The ground-state spin of Ni₄Mn₄ as a triakis tetrahedron

Sites 1, 3, 5, 8 are Ni²⁺ (s = 1); sites 2, 4, 6, 7 are Mn²⁺ (s = 5/2). H = Σ J Sᵢ·Sⱼ over 18 bonds (model values, cm⁻¹):
J = 8 on 1–2, 1–4, 1–7, 2–3, 2–8, 3–4, 3–6, 4–5, 5–6, 5–7, 6–8, 7–8
J = 2 on 2–4, 2–6, 2–7, 4–6, 4–7, 6–7
Without diagonalizing, which total spin from 0 to 14 has the least energy E(S)? M is the total Sᶻ.

Bounds are rounded outwards (lower ones down, upper ones up). Differences and the percentage come from the printed bounds.

Lieb–Mattis fails on the loop 1–2–4–1, with its 3 antiferromagnetic bonds. A best collinear state turns 2, 4, 6, 7 down and frustrates 2–4, 2–6, 2–7, 4–6, 4–7, 6–7, for an energy −315 + 2×75 = −165 and |M| = 6.

S(A) sums the spins on the sites A, and a ⊗ b → c gives the sizes of two spins and of their sum. In a coupled state Sᵢ acts as gᵢS(A) (projection theorem), with g = 1 at first. Joining A to B adds the energy K times the product S(A)·S(B), where K = Σ J gᵢgⱼ over the bonds between them:
  Align S(2,4,7) to 15/2: g = 1/3, inner bonds 3×2×6.25 = 37.5.
  Align S(3,5,8) to 3: g = 1/3.
  S₁ with S(2,4,7), 1 ⊗ 15/2 → 13/2: product (48.75 − 2 − 63.75)/2 = −8.5, K = 3×8×(1/3) = 8, energy −68; g scales by (2 − 8.5)/48.75 = −2/15 and 17/15.
  S(1,2,4,7) with S₆, 13/2 ⊗ 5/2 → 9: product (90 − 48.75 − 8.75)/2 = 16.25, K = 3×2×(17/45) = 34/15, energy 221/6; g scales by (48.75 + 16.25)/90 = 13/18 and 5/18.
  S(1,2,4,6,7) with S(3,5,8), 9 ⊗ 3 → 6: product (42 − 90 − 12)/2 = −30, K = 6×8×(221/810)×(1/3) + 3×8×(5/18)×(1/3) = 2668/405, energy −5336/27.
So min E ≤ 37.5 − 68 + 221/6 − 5336/27 = −5165/27, with S = 6. A matrix-product state certifies E(6) ≤ −196.81. Any sector with a lower bound above that is out.

Split H − 52.8M into solvable pieces and their symmetry images, whose minima add up to a lower bound. M′ is a piece's own M:
  1.6 S₂·S(1,3) − 4M′ is least at 5/2 ⊗ 2 → 3/2: 1.6×(−5.5) − 4×(3/2) = −14.8 [12 images]
  0.5 S(1,2,4,7)² − 6M′ is least at spin 11/2: 0.5×35.75 − 6×(11/2) = −15.125; likewise S(2,3,4,6)², S(2,6,7,8)² and S(4,5,6,7)²
  1.9 S(1,3)·S(2,4) − 7.6M′ is least at 2 ⊗ 5 → 3: 1.9×(−12) − 7.6×3 = −45.6 [6 images]
Bonds in several pieces get their full J: 2×1.9 + 2×1.6 + 1 = 8 on 1–2; 2×1 = 2 on 2–4 (and bonds equivalent by symmetry). The pieces' fields total 3×7.6 + 6 + 6×4 = 52.8 on 1, 3, 5, 8; 3×7.6 + 3×6 + 3×4 = 52.8 on 2, 4, 6, 7. Subtract the squares' s(s+1) terms, 56.5. The sum is −12×14.8 − 4×15.125 − 6×45.6 − 56.5 = −568.2, so at M = S, E(S) ≥ −568.2 + 52.8S. That reaches −196.81 at S ≈ 7.03, and excludes S ≥ 8.

A moment bound minimizes ⟨H⟩ requiring only ⟨O†O⟩ ≥ 0 for spin polynomials O of a given degree (at degree 3, scalars and vectors on connected sites), and that S² acts as S(S+1) in the moments used. Optimality adds two facts about a sector's lowest state: ⟨[H, Sᵢ·Sⱼ×Sₖ]⟩ = 0, and ⟨[O, [H, O]]⟩ ≥ 0 for O = Σ c Sᵢ·Sⱼ. Certified bounds on E(S) (costs are for S = 6), with a dash where one wasn't run:
S | multiplets | degree 1 (4 moments, <0.1 s) ≥ | degree 2 (36, <0.1 s) ≥ | + optimality (36, <0.1 s) ≥ | + degree 3 (203, 0.5 s) ≥ | trial ≤
0 | 330 | −217.55 | −164.80 | – | – | –
1 | 933 | −242.06 | −173.53 | – | – | –
2 | 1383 | −257.63 | −181.51 | – | – | –
3 | 1624 | −270.90 | −188.02 | – | – | –
4 | 1648 | −282.13 | −192.83 | – | – | –
5 | 1489 | −291.35 | −195.84 | −195.84 | −195.57 | −195.08
6 | 1211 | −285.01 | −196.99 | −196.98 | −196.82 | −196.81
7 | 890 | −243.01 | −154.87 | −154.56 | −153.59 | −153.55
The spins not listed are already excluded.

Degree 1 removes none; degree 2 removes S = 0 to 5 and 7. E(6) is enclosed to 0.01 cm⁻¹ (0.0051% of 196.81). So the ground state has S = 6, as the collinear state suggests. The lowest level of another spin lies between −195.57 + 196.81 = 1.24 and −195.08 + 196.82 = 1.74 cm⁻¹ higher.

Uncertified mean ⟨Sᶻᵢ⟩ at M = S = 6 in the last relaxation (trial state in brackets): −0.83 (−0.83) on {1,3,5,8}, 2.33 (2.33) on {2,4,6,7}.